Spin-polarized electrons in the n = 3 Landau level at ν = 3/5 with Thomas–Fermi repulsion: bounds in the thermodynamic limit

Spin-polarized electrons are restricted to the n = 3 Landau level of the infinite plane, at filling ν = 3/5. In units of the magnetic length ℓ and e²/ℓ, the potential's Fourier transform is 2πf(q)/q with f = q/(1 + q), the level's form factor is F(q) exp(−q²/4) with F = 1 − (3/2) q² + (3/8) q⁴ − (1/48) q⁶, and a uniform background cancels the q = 0 term. Bound e, the least energy per particle of a translation-invariant state.

Bounds are rounded outwards (lower ones down, upper ones up). Gaps come from the printed numbers.

A full level has the exchange energy −X, with X = ½∫ f F² exp(−q²/2) dq ≈ 0.144942 (rounded up), and uniform Hartree–Fock has e₀ = −νX ≈ −0.08697. Fourier components b_G of the local filling add Σ b_G² U(G)/(2ν), where U is the direct minus the exchange potential. These periodic states (the crystals are triangular), averaged over translations, bound e from above. Each shows its first shells with |b_G| > 0.002, with U at the unrounded G, and r collects the other shells and the rounding.
Stripes of wave number 0.85, G ≈ 0.85, 1.70, 2.55: e₀ + (5/6)·[2·0.303²·(−0.079) + 2·0.094²·(−0.028) + 2·0.062²·(−0.032) + r] ≤ −0.10017, with r ≈ −0.0006.
Hole crystal, G ≈ 1.70, 2.95, 3.41: e₀ + (5/6)·[6·0.193²·(−0.029) + 6·0.048²·(−0.030) + 6·0.018²·(−0.032) + r] ≤ −0.092, with r ≈ 9×10⁻⁵.
Two-hole bubbles, G ≈ 1.20, 2.09, 2.41: e₀ + (5/6)·[6·0.177²·(−0.036) + 6·0.012²·(−0.045) + 6·0.042²·(−0.036) + r] ≤ −0.094, with r ≈ −0.0013.
Three-hole bubbles, G ≈ 0.98, 1.70, 1.97: e₀ + (5/6)·[6·0.174²·(−0.072) + 6·0.019²·(−0.029) + 6·0.047²·(−0.043) + r] ≤ −0.09947, with r ≈ −0.0013.

The pair projector on relative angular momentum m has the Fourier transform 4π L_m(q²) exp(−q²/2), with Laguerre's L_m. A positive-definite interaction costs at least its Hartree energy less its self-energy, which for that projector is ν − (−1)^m per particle. Pairs with even m don't occur, so their energies can be changed freely, and the others can be lowered. So add any pair energies w_m with w_m ≤ 0 for odd m and P(q) = f F² + 2q Σ w_m L_m(q²) ≥ 0 for q ≥ 0. As hole pairs can't be negative, the number of pairs per particle at each odd m is also at least 2(2ν − 1)/ν = 2/3. Then e ≥ −X − (2/5) Σ_even w_m + (14/15) Σ_odd w_m.
With w₀, …, w₈ = −0.03561, 0, −0.02214, 0, −0.01818, −0.00388, −0.03218, −0.00379, 0.00001, Σ w_m L_m(x) = −0.11577 + 0.35593 x − 0.73203 x²/2! + 0.88721 x³/3! − 0.65223 x⁴/4! + 0.27599 x⁵/5! − 0.05843 x⁶/6! + 0.00371 x⁷/7! + 0.00001 x⁸/8!, at x = q². An exact root count shows P ≥ 0, with local minima of 1.7×10⁻⁵ at q ≈ 0.92, 0.00019 at q ≈ 2.23, 0.0059 at q ≈ 3.39 and 0.83 at q ≈ 4.64. So e ≥ −0.144942 + (−2/5)·(−0.1081) + (14/15)·(−0.00767) ≥ −0.10887.

The table gives the best such bound, with w_m to six places, as more m are used, so its rows are separate certificates that can beat the more coarsely rounded working above. It also describes the dual optimum (uncertified): the rings where P = 0, which carry all its structure factor, and its pairs per particle in each channel, which would be 6/5 without correlations.
m ≤ | e ≥ | gap | first rings, q | pairs, m = 1, 3, … | time
0 | −0.14495 | 339% | – | – | 30 ms
2 | −0.14495 | 339% | – | – | 70 ms
4 | −0.14495 | 339% | – | – | 80 ms
6 | −0.14495 | 339% | – | – | 90 ms
8 | −0.10885 | 66% | 0.92, 2.23, 3.39 | 1.30, 1.04, 0.67, 0.67 | 0.3 s
12 | −0.10859 | 64% | 0.93, 2.31, 3.43 | 1.35, 0.93, 0.67, 0.67 | 0.3 s
20 | −0.10859 | 64% | 0.93, 2.31, 3.42 | 1.35, 0.93, 0.67, 0.67 | 0.5 s
32 | −0.10858 | 64% | 0.93, 2.31, 3.42 | 1.35, 0.93, 0.67, 0.67 | 1 s
So −0.10858 ≤ e ≤ −0.10017, with the lower bound from the row m ≤ 32, whose own certificate isn't printed. Gaps are shares of e₀ − (−0.10017) = 0.0132, and include the trial state's error.

Other fillings, with m ≤ 20:
ν | e ≥ | e ≤ | best state tried
1/6 | −0.05385 | −0.04713 | two-electron bubbles
1/4 | −0.06885 | −0.06038 | two-electron bubbles
1/3 | −0.08195 | −0.07140 | three-electron bubbles
2/5 | −0.09041 | −0.07779 | stripes of wave number 0.85
1/2 | −0.10161 | −0.08961 | stripes of wave number 0.85